Choosing moments to bound the energy of a 12-site piece of the triangular lattice in the Hubbard model

The sites, with one orbital each, lie on a triangular grid:

   1   2
 3   4       5   6
       7   8       9  10
            11  12

The 14 nearest-neighbour bonds are 1–2, 3–4, 5–6, 7–8, 9–10, 11–12, 1–3, 1–4, 2–4, 4–7, 5–8, 6–9, 8–11 and 9–12. The Hamiltonian is H = −t Σ hᵢⱼ + U Σ nᵢ↑nᵢ↓, where hᵢⱼ = Σσ (c†ᵢσ cⱼσ + h.c.) hops along a bond. Here t = 1 and U = 3, so energies are in units of t.

E₀ is the lowest energy of this finite lattice model with 12 electrons. Which of nine families of constraints raise a lower bound on it most cheaply?

Bounds are rounded outwards (lower ones down, upper ones up). Unless stated otherwise, gaps and percentages come from the printed numbers.

The one-electron levels are −2.718, −2.153, −1.478, −1, −0.424, 0, 0.166, 1, 1.132, 1.441, 1.815 and 2.220, so 12 free electrons close a shell below a gap of 0.166, at a total of −15.55. With the interaction, the best determinant found, which breaks spin symmetry with |n↑ − n↓| up to 0.82, gives E₀ ≤ −7.508, and a Lanczos vector of spin 0 over 853,776 determinants gives E₀ ≤ −8.579. Their difference, 1.071, serves as the correlation energy.

A ground state makes the matrix ⟨A†B⟩ positive semidefinite for A, B in any list of operators, and has ⟨A†(Σnᵢ − 12)⟩ = 0, so the least ⟨H⟩ under these conditions is a lower bound. The first list has 1, cᵢσ, nᵢ, nᵢ↑nᵢ↓, cᵢ↑cᵢ↓, the spins Sᵢ and their adjoints. Averaging over spin rotations and the four permutations of the sites that preserve H leaves 295 unknown moments, and the bound is −15.240. No state has the optimal moments found. They make site 9 empty, single and double with probabilities p₀ = 0.000, p₁ = 1.000 and p₂ = 0.000, for which Cauchy–Schwarz limits √(⟨h₆₉⟩² + ⟨h₉,₁₀⟩² + ⟨h₉,₁₂⟩²) to √(8p₁)(√p₀ + √p₂) = 0.00, yet they have √(0.976² + 1.385² + 0.976²) = 1.96.

At site 1 the equations of motion are
  [c₁↑, H] = −c₂↑ − c₃↑ − c₄↑ + 3n₁↓c₁↑,
  [n₁↓c₁↑, H] = 3n₁↓c₁↑ − (n₁↓c₂↑ − S⁻₁c₂↓ + c†₂↓c₁↑c₁↓) − (n₁↓c₃↑ − S⁻₁c₃↓ + c†₃↓c₁↑c₁↓) − (n₁↓c₄↑ − S⁻₁c₄↓ + c†₄↓c₁↑c₁↓).
They suggest some of these nine candidates, each taken together with adjoints, spin-rotated images and i ↔ j:
- Hubbard operators: nᵢ↓cᵢ↑ on the 12 sites
- spin-flip hops: c†ᵢ↑cⱼ↓ on the 14 bonds
- triplet pairs: cᵢ↑cⱼ↑ on the 14 bonds
- spin-dressed electrons: Sᶻᵢcⱼ↑ + S⁻ᵢcⱼ↓ on the 14 bonds
- pair-dressed holes: c†ⱼ↓cᵢ↑cᵢ↓ on the 14 bonds
- spin-3/2 operators: S⁺ᵢcⱼ↓ on the 14 bonds
- exchange operators: Sᵢ·Sⱼ on the 14 bonds
- distant spin dressings: Sᶻᵢcₖ↑ + S⁻ᵢcₖ↓ on the 15 pairs i, k two bonds apart
- two-site density matrices: ρ ⪰ 0 on the 14 bonds

Each round tries every candidate left. The table gives the share of the remaining gap that it closes, and in brackets the moments that it adds. Of those that close at least 2% and a third of the round's largest share, the best per added moment is kept. A row ends when its family is kept. Nothing tried in round 6 reaches 2%, so we stop there. Figures for sets whose bounds aren't printed use unrounded values.

candidate | round 1 | round 2 | round 3 | round 4 | round 5 | round 6
Hubbard operators | 82% (117) | 73% (90)
spin-flip hops | 1% (179) | 16% (161) | 1% (161) | 7% (140) | 1% (123) | 1% (95)
triplet pairs | 0% (45) | 3% (45) | 0.1% (45) | 0% (45) | 0% (45) | 0.2% (31)
spin-dressed electrons | 0% (334) | 34% (307) | 55% (443)
pair-dressed holes | 43% (315) | 17% (297) | 9% (439) | 14% (684) | 11% (918)
spin-3/2 operators | 0% (225) | 8% (207) | 0.2% (207) | 13% (121) | 0.3% (96) | 0.1% (96)
exchange operators | 0% (184) | 2% (184) | 0.2% (184) | 0.3% (181) | 0% (162) | 0.2% (162)
distant spin dressings | 0% (345) | 13% (345) | 31% (445) | 47% (727)
two-site density matrices | 32% (27)

round | added | moments | largest block | seconds for the kept set | E₀ ≥ | gap/correlation energy
1 | two-site density matrices | 322 | 18 | 0.2 | −13.119 | 424%
2 | Hubbard operators | 412 | 18 | 0.2 | −9.809 | 115%
3 | spin-dressed electrons | 855 | 36 | 0.6 | −9.136 | 52%
4 | distant spin dressings | 1582 | 53 | 1.8 | −8.873 | 27%
5 | pair-dressed holes | 2500 | 71 | 7.2 | −8.842 | 25%

The spin-dressed electrons work together with the two-site density matrices: they raise the bound by under 0.001 in round 1, but by 1.566 in round 2. Once the Hubbard operators are in, the gain from pair-dressed holes falls from 0.788 to 0.113. Leaving one family out of the final set multiplies its gap by 1.03 (two-site density matrices), 7.8 (Hubbard operators), 2.8 (spin-dressed electrons), 1.82 (distant spin dressings) and 1.12 (pair-dressed holes).

Here are some uncertified moments of the optima found, beside the symmetry-averaged trial state's. Some spin correlations are left out.

moment | round 1 | round 2 | round 5 | trial state
⟨n₁⟩ | 0.983 | 0.947 | 0.930 | 0.950
⟨n₂⟩ | 1.010 | 1.031 | 0.966 | 0.938
⟨n₄⟩ | 0.988 | 0.940 | 0.964 | 0.980
⟨n₅⟩ | 1.001 | 1.003 | 1.016 | 1.016
⟨n₆⟩ | 0.999 | 1.001 | 1.012 | 1.010
⟨n₁↑n₁↓⟩ | 0.046 | 0.092 | 0.105 | 0.114
⟨n₂↑n₂↓⟩ | 0.060 | 0.088 | 0.083 | 0.071
⟨n₄↑n₄↓⟩ | 0.048 | 0.104 | 0.137 | 0.147
⟨n₅↑n₅↓⟩ | 0.060 | 0.116 | 0.142 | 0.151
⟨n₆↑n₆↓⟩ | 0.059 | 0.111 | 0.138 | 0.144
⟨h₁₂⟩ | 1.058 | 0.960 | 0.979 | 1.005
⟨h₁₄⟩ | 0.624 | 0.734 | 0.553 | 0.434
⟨h₂₄⟩ | 0.823 | 0.738 | 0.671 | 0.665
⟨h₄₇⟩ | 1.232 | 1.079 | 1.210 | 1.274
⟨h₅₆⟩ | 1.298 | 1.242 | 1.290 | 1.276
⟨S₁·S₂⟩ | – | – | −0.285 | −0.307
⟨S₁·S₄⟩ | – | – | −0.003 | 0.032
⟨S₂·S₄⟩ | – | – | −0.137 | −0.149
⟨S₄·S₇⟩ | – | – | −0.293 | −0.320

The mean occupations per one-electron orbital, each rounded on its own, are:

level | round 1 | round 2 | round 5 | trial state
−2.718 | 1.996 | 1.968 | 1.916 | 1.912
−2.153 | 1.984 | 1.946 | 1.911 | 1.912
−1.478 | 1.976 | 1.894 | 1.892 | 1.883
−1.000 | 2.000 | 1.801 | 1.841 | 1.840
−0.424 | 1.871 | 1.539 | 1.717 | 1.686
0.000 | 1.315 | 1.255 | 1.084 | 1.000
0.166 | 0.684 | 0.860 | 0.889 | 1.002
1.000 | 0.0004 | 0.201 | 0.164 | 0.163
1.132 | 0.112 | 0.246 | 0.238 | 0.266
1.441 | 0.032 | 0.144 | 0.141 | 0.134
1.815 | 0.005 | 0.090 | 0.116 | 0.115
2.220 | 0.025 | 0.054 | 0.091 | 0.087

With the multipliers checked in interval arithmetic, the families kept give −8.842 ≤ E₀ ≤ −8.579. For other values of U, here is the bracket with the first list and Hubbard operators, and the share of it that one more family closes.

U | −8 | −2 | 1 | 2 | 4 | 8 | 16
E₀ ≤ | −52.370 | −22.727 | −12.696 | −10.417 | −7.166 | −4.144 | −2.181
E₀ ≥ | −53.769 | −23.390 | −13.107 | −11.258 | −8.660 | −5.748 | −3.289
spin-flip hops | 0% | 0% | 0% | 0% | 0% | 0% | 0%
triplet pairs | 0% | 0% | 0% | 0% | 0% | 0% | 0%
spin-dressed electrons | 14% | 23% | 49% | 53% | 56% | 63% | 68%
pair-dressed holes | 21% | 14% | 7% | 7% | 7% | 7% | 4%
spin-3/2 operators | 0% | 0% | 0% | 0% | 0% | 0% | 0%
exchange operators | 0% | 0% | 0% | 0% | 0% | 0% | 0%
distant spin dressings | 3% | 22% | 46% | 36% | 26% | 18% | 9%
two-site density matrices | 2% | <0.1% | 0% | 0% | 1% | 5% | 7%